An electron and a repulsive charge in a hemisphere: Temple and Lehmann bounds

In effective atomic units, H = −½∇² + 1/r acts in the 3D continuum region r < 2, z > 0, with ψ = 0 at r = 2 and ψ = 0 on the flat part of the boundary. Enclose E, the second level with the angular factor cos θ. Levels are counted within that sector.

Bounds, including intermediate ones, are rounded outwards (lower ones down, upper ones up). Gaps and percentages come from the printed numbers.

If E < ρ ≤ E₃, the third level, then (H − E)(H − ρ) ≥ 0. That gives Temple's E ≥ ⟨H⟩ − variance/(ρ − ⟨H⟩) whenever ⟨H⟩ < ρ. Since 1/r ≥ 0.5, and the third level without it is at least 14.86, E₃ ≥ 15.36. Rounding down, take ρ = 15.3.

The angular factor is an eigenfunction of the angular Laplacian with eigenvalue −2. Put r = 2x and write the radial function as r f(x). On 0 < x < 1,
  Hf = [−x f″ − 4f′ + 4f]/(8x).
The measure is x⁴ dx, and f needs f(1) = 0. The first four basis functions are
  f₁ = 1 − x,  Hf₁ = 1/x − 1/2
  f₂ = x − x²,  Hf₂ = −(1/2)/x + 7/4 − ½x
  f₃ = x² − x³,  Hf₃ = −5/4 + (11/4)x − ½x²
  f₄ = x³ − x⁴,  Hf₄ = −(9/4)x + 4x² − ½x³
i, j | ⟨fᵢ, fⱼ⟩ | ⟨fᵢ, Hfⱼ⟩ | ⟨Hfᵢ, Hfⱼ⟩
1, 1 | 1/105 | 1/30 | 2/15
1, 2 | 1/168 | 3/140 | 1/10
2, 2 | 1/252 | 9/560 | 43/420
1, 3 | 1/252 | 5/336 | 3/35
2, 3 | 1/360 | 25/2016 | 341/3360
3, 3 | 1/495 | 13/1260 | 221/2016
1, 4 | 1/360 | 11/1008 | 263/3360
2, 4 | 1/495 | 11/1120 | 2021/20160
3, 4 | 1/660 | 137/15840 | 4/35
4, 4 | 1/858 | 1/132 | 6859/55440

The 2×2 secular equation 5ε² − 64ε + 162 = 0 has roots 3.4743 and 9.3258 (rounded up), so E ≤ 9.3258. Lehmann's vector, which maximizes the Temple bound, is near
  f = 2f₁ − 3f₂ = 2 − 5x + 3x²,
  Hf = (7/2)/x − 25/4 + (3/2)x,
with ⟨H⟩ = 35/4 ≈ 8.75 and variance 30.44. Subtracting 30.44/6.55 ≈ 4.65 gives E ≥ 4.10.
The 3×3 secular equation 32ε³ − 1008ε² + 8574ε − 18843 = 0 has roots 3.4307, 9.0017 and 19.068 (rounded up), so E ≤ 9.0017. Lehmann's vector is near
  f = 5f₁ − 12f₂ + 6f₃ = 5 − 17x + 18x² − 6x³,
  Hf = 11/x − 31 + (45/2)x − 3x²,
with ⟨H⟩ = 253/28 ≈ 9.04 and variance 9.302. Subtracting 9.302/6.26 ≈ 1.49 gives E ≥ 7.55.
The 4×4 secular equation 56ε⁴ − 3584ε³ + 70664ε² − 495330ε + 1004575 = 0 has roots 3.4306, 8.6335, 17.683 and 34.254 (rounded up), so E ≤ 8.6335. Lehmann's vector is near
  f = 3f₁ + 11f₂ − 42f₃ + 26f₄ = 3 + 8x − 53x² + 68x³ − 26x⁴,
  Hf = −(5/2)/x + 281/4 − (359/2)x + 125x² − 13x³,
with ⟨H⟩ = 3745/432 ≈ 8.6690 and variance 0.7770. Subtracting 0.7770/6.631 ≈ 0.1172 gives E ≥ 8.551.

More polynomials close the gap, which is given relative to Δ = E₃ − E ≈ 7.57:
functions | Ritz upper | Temple with Ritz's vector | Lehmann lower | gap/Δ | seconds
2 | 9.4 | 3.8 | 4.1 | 0.70 | 0.002
3 | 9.1 | 7.1 | 7.6 | 0.20 | 0.003
4 | 8.634 | 8.363 | 8.559 | 0.0099 | 0.004
5 | 8.625 | 8.542 | 8.595 | 0.0040 | 0.005
7 | 8.61919 | 8.61833 | 8.61884 | 4.6e-5 | 0.007
9 | 8.6191559 | 8.6191530 | 8.6191547 | 1.6e-7 | 0.01
12 | 8.6191558208008 | 8.6191558207832 | 8.6191558207963 | 5.9e-13 | 0.02

The lower bound that each floor gives, with four functions (the last is min Hψ/ψ for a polynomial with two nodes):
floor | ρ | Lehmann
potential's minimum | 15.36 | 8.5607
local energy | 16.19 | 8.5721
At ρ = 15.3, raising the lower bound from 8.559 to 8.6191558207963 closes 80% of the 4-function gap.

Local-energy bounds on the same level with ∂ψ/∂r = −σψ at r = 2:
σ | lower | upper
0 | 5.4562 | 5.4563
0.5 | 5.7196 | 5.7197
5 | 7.2971 | 7.2972
∞ (ψ = 0) | 8.6191 | 8.6192